Necessary and sufficient conditions for the Buckingham polarization potential to bind in two dimensions

In the continuum in two dimensions, H = −∇² − g v(r) (ħ = 1, mass ½), with v(r) = 1/(1 + r²)². For angular momenta m = 1, 2, 3, 4, 6, 7 and 15, bound the coupling at which the first bound state appears.

Bounds and their coefficients are rounded outwards (lower bounds down, sufficient couplings up). The table of lower bounds and the errors come from the printed numbers; errors marked "under" are worst cases, rounded up.

With t = ln r and λ = m, a sector binds exactly when some w(t), which stands for the radial function, has ∫(w′² + λ²w²) dt < g∫q w² dt, where q = r²v. Hölder's inequality and the sharp Sobolev inequality on the line then require g^p I(p) ≥ C(2λ)^(2p−1), with I(p) = ∫q^p dt and C = p^p Γ(p)²/((p − 1)^(p−1) Γ(2p)) (Glaser–Martin–Grosse–Thirring). p = 1 is Bargmann's condition.

I(1) = ∫ r/(1 + r²)² dr = 1/2 = 0.5, so g ≥ 4λ
I(5/4) = ∫ r^(3/2)/(1 + r²)^(5/2) dr ≈ 0.309012, so g ≥ 6.5975λ^(6/5)
I(3/2) = ∫ r²/(1 + r²)³ dr = π/16 ≈ 0.196350, so g ≥ 7.5595λ^(4/3)
I(2) = ∫ r³/(1 + r²)⁴ dr = 1/12 ≈ 0.0833333, so g ≥ 8λ^(3/2)
I(3) = ∫ r⁵/(1 + r²)⁶ dr = 1/60 ≈ 0.0166667, so g ≥ 7.5595λ^(5/3)
I(4) = ∫ r⁷/(1 + r²)⁸ dr = 1/280 ≈ 0.00357143, so g ≥ 7.0190λ^(7/4)
I(6) = ∫ r¹¹/(1 + r²)¹² dr = 1/5544 ≈ 0.000180375, so g ≥ 6.2767λ^(11/6)
p → ∞ is Hardy's bound. q peaks at r ≈ 1.00, where dq/dr = −2r(1 + r)(r − 1)/(1 + r²)³ vanishes, and q ≤ 0.25 gives g ≥ 4λ².

The resulting lower bounds on g are:
m | p = 1 | 5/4 | 3/2 | 2 | 3 | 4 | 6 | ∞
1 | 4.00 | 6.59 | 7.55 | 8.0000 | 7.55 | 7.01 | 6.27 | 4.00
2 | 8.00 | 15.1 | 19.0 | 22.6 | 23.999 | 23.60 | 22.3 | 16.0
3 | 12.0 | 24.6 | 32.7 | 41.5 | 47.17 | 47.999 | 47.03 | 36.0
4 | 16.0 | 34.8 | 47.9 | 64.0 | 76.1 | 79.41 | 79.70 | 64.0
6 | 24.0 | 56.6 | 82.4 | 117 | 149 | 161.4 | 167.62 | 144
7 | 28.0 | 68.1 | 101 | 148 | 193 | 211 | 222.3 | 196
15 | 60.0 | 170 | 279 | 464 | 689 | 802 | 899 | 900

Any trial w gives a sufficient coupling, the left side's integral over the right's. Calogero's has a kink at r = R, and the Sobolev optimizers are smooth.
m = 1: min(r/R, R/r) with R = 1 gives 2/0.19315, or 10.36. sech(ln r) gives (8/3)/0.3333333, or 8.000001.
m = 2: min(r/R, R/r)² with R = 1 gives 4/0.11371, or 35.2. sech²(ln r) gives (32/5)/0.26666667, or 24.00001.
m = 3: min(r/R, R/r)³ with R = 1 gives 6/0.079442, or 75.6. sech³(ln r) gives (384/35)/0.2285714, or 48.00001.
m = 4: min(r/R, R/r)⁴ with R = 1 gives 8/0.060745, or 131.7. sech⁵(4 ln(r)/5) gives (4096/231)/0.220911, or 80.27.
m = 6: min(r/R, R/r)⁶ with R = 1 gives 12/0.041117, or 292. sech⁵(6 ln(r)/5) gives (2048/77)/0.158039, or 168.30.
m = 7: min(r/R, R/r)⁷ with R = 1 gives 14/0.035364, or 396. sech⁸(7 ln(r)/8) gives (458752/12155)/0.168345, or 224.20.
m = 15: min(r/R, R/r)¹⁵ with R = 1.1 gives 30/0.016481, or 1821. sech⁸(15 ln(r)/8) gives (196608/2431)/0.0833223, or 971.

A validated node count gives the true thresholds, and relative errors are measured from the middle of its interval. The table has them for the better upper bound and for the best finite p above. Its last columns share out the latter's loss, unless that is negligible, between the two inequalities, in the true state (uncertified).
m | between | upper bound's error | p | its error | Hölder's share | Sobolev's
1 | 7.9999999 and 8.0000001 | 0.000013% | 2 | under 2×10⁻⁶% | – | –
2 | 23.999999 and 24.000001 | 0.000042% | 3 | 0.0042% | – | –
3 | 47.999999 and 48.000001 | 0.000021% | 4 | 0.0021% | – | –
4 | 79.999 and 80.001 | 0.34% | 6 | 0.38% | 55% | 45%
6 | 167.999 and 168.001 | 0.18% | 6 | 0.23% | 54% | 46%
7 | 223.999 and 224.001 | 0.089% | 6 | 0.76% | 53% | 47%
15 | 959.9 and 960.1 | 1.1% | 6 | 6.4% | 53% | 47%

Where the rounded working above lands on a short decimal, the bound is taken one unit further out, to allow for the digits not shown.